The scattering parameter of the finite-range potential r(1 − r²)² in four dimensions, ℓ = 0, bounded by its Born series

In the continuum in four dimensions, H = −∇² + g v(r) (ħ = 1, mass ½), with v(r) = r(1 − r²)² for r < 1 and v = 0 beyond. At zero energy and ℓ = 0 the radial function R approaches 1 − a/r². How tightly do N Born terms confine a at g = 60 and g = −30, and what changes with ℓ = 1?

Bounds are rounded outwards (lower ones down, upper ones up), as is the limit on the eigenvalues x, but coefficients in formulas go to the nearest. Percentages, except shares of μ, come from the printed numbers.

Expand R = Σ(−g)ⁿfₙ from the free solution f₀ = 1. Later orders are bounded and solve −fₙ₊₁″ − 3fₙ₊₁′/r = v fₙ with fₙ₊₁′(1) = −2fₙ₊₁(1). Then a = m₀g − m₁g² + m₂g³ − …, with mₙ = fₙ₊₁(1).

v f₀ = r − 2r³ + r⁵
f₁ = 4/105 − r³/15 + 2r⁵/35 − r⁷/63
m₀ = 4/315 ≈ 0.01269841
v f₁ = 4r/105 − 8r³/105 − r⁴/15 + 4r⁵/105 + 4r⁶/21 − 62r⁸/315 + 4r¹⁰/45 − r¹²/63
f₂ = 29/26460 − 4r³/1575 + 8r⁵/3675 + r⁶/720 − 4r⁷/6615 − r⁸/420 + 31r¹⁰/18900 − r¹²/1890 + r¹⁴/14112
m₁ = 337/1058400 ≈ 0.0003184051
m₂ ≈ 8.408645×10⁻⁶, m₃ ≈ 2.237754×10⁻⁷, m₄ ≈ 5.963081×10⁻⁹, m₅ ≈ 1.589395×10⁻¹⁰

These are moments of a positive measure μ on the eigenvalues x of the Birman–Schwinger kernel K = √v (−∇²)⁻¹ √v, and a = ∫ g dμ/(1 + gx). Here Tr K = 4/105 ≈ 0.038095 and Tr K² = 1/1350 ≈ 0.00074074, which exceeds each x², so 0 < x < 1/36. For g > −36, Jensen's inequality for dμ shows that (4g/315)/(1 + 337g/13440) is below a for repulsion and above it for attraction. For x dμ it gives a ≤ 4g/315 − (337g²/1058400)/(1 + 0.0264086g). For (1 − 36x)dμ, whose mean is (m₁ − 36m₂)/(m₀ − 36m₁) ≈ 0.0126991, it gives a ≥ 0.00227663g/(1 + 0.0126991g) + 0.0104218g/(1 + g/36). With m₀m₂ − m₁² ≈ 5.3946×10⁻⁹, m₀m₃ − m₁m₂ ≈ 1.6424×10⁻¹⁰ and m₁m₃ − m₂² ≈ 5.4593×10⁻¹³, the two-point Gauss rule sharpens the first formula to (4g/315 + 0.0000681927g²)/(1 + 0.0304446g + 0.000101199g²). Decimals are shown rounded, while these formulas, the Born sums and the bounds use unrounded ones. The tables use such rules for N moments, fixing nodes at the ends of the range as needed (Radau, Lobatto), and gaps are relative to a as found by direct integration.

At g = 60 the series diverges, its radius being below m₀/m₁ ≈ 39.88:
N | Born sum | lower | upper | gap
1 | 0.7619 | 0.285 | 0.762 | 151%
2 | −0.3844 | 0.304 | 0.333 | 9.2%
3 | 1.432 | 0.3120 | 0.3184 | 2.0%
4 | −1.468 | 0.315700 | 0.3171 | 0.44%
5 | 3.169 | 0.315737 | 0.3157951 | 0.018%
6 | −4.247 | 0.31578747 | 0.3157920 | 0.0014%
Direct integration (uncertified) gives 0.31578765, so the upper bound has 94% of the slack at N = 4.

At g = −30 the sector has no bound state, since 30 < 36:
N | Born sum | lower | upper | gap
1 | −0.3810 | −2.29 | −0.38 | 106%
2 | −0.6675 | −2.11 | −1.53 | 32%
3 | −0.8946 | −1.99 | −1.760 | 13%
4 | −1.076 | −1.884 | −1.7979 | 4.8%
5 | −1.221 | −1.8038 | −1.799006 | 0.27%
6 | −1.337 | −1.79929 | −1.79905587 | 0.013%
Direct integration (uncertified) gives −1.79905661, so the four-term sum misses by 40% and the Gauss rule by 0.064%.

With ℓ = 1, R approaches r − a/r³, R/r = Σ(−g)ⁿfₙ, f₀ = 1 and −fₙ₊₁″ − 5fₙ₊₁′/r = v fₙ with fₙ₊₁′(1) = −4fₙ₊₁(1):
v f₀ = r − 2r³ + r⁵
f₁ = 2/105 − r³/21 + 2r⁵/45 − r⁷/77
m₀ = 2/693 ≈ 0.002886003
v f₁ = 2r/105 − 4r³/105 − r⁴/21 + 2r⁵/105 + 44r⁶/315 − 74r⁸/495 + 244r¹⁰/3465 − r¹²/77
f₂ = 703/2910600 − 2r³/2205 + 4r⁵/4725 + r⁶/1260 − 2r⁷/8085 − 11r⁸/7560 + 37r¹⁰/34650 − 61r¹²/166320 + r¹⁴/19404
m₁ = 29/1164240 ≈ 0.00002490895
m₂ ≈ 2.460905×10⁻⁷, m₃ ≈ 2.508416×10⁻⁹
Now Tr K = 2/105 ≈ 0.019048 and Tr K² = 1/8316 ≈ 0.00012025, so 0 < x < 1/91. For g > −91, 0.000982248g/(1 + 0.00406066g) + 0.00190375g/(1 + g/91) ≤ a ≤ 2g/693 − (29g²/1164240)/(1 + 0.00987960g). At g = 60 that is 0.11622 ≤ a ≤ 0.11687, around the integrated 0.116527, a gap of 0.56% instead of 2.0%. The Gauss rule (2g/693 + 0.0000107614g²)/(1 + 0.0123598g + 0.0000214064g²) gives a ≥ 0.116515. Numerically, the largest x is 1/96.93 instead of 1/37.52, and its share of μ 79% instead of 93%.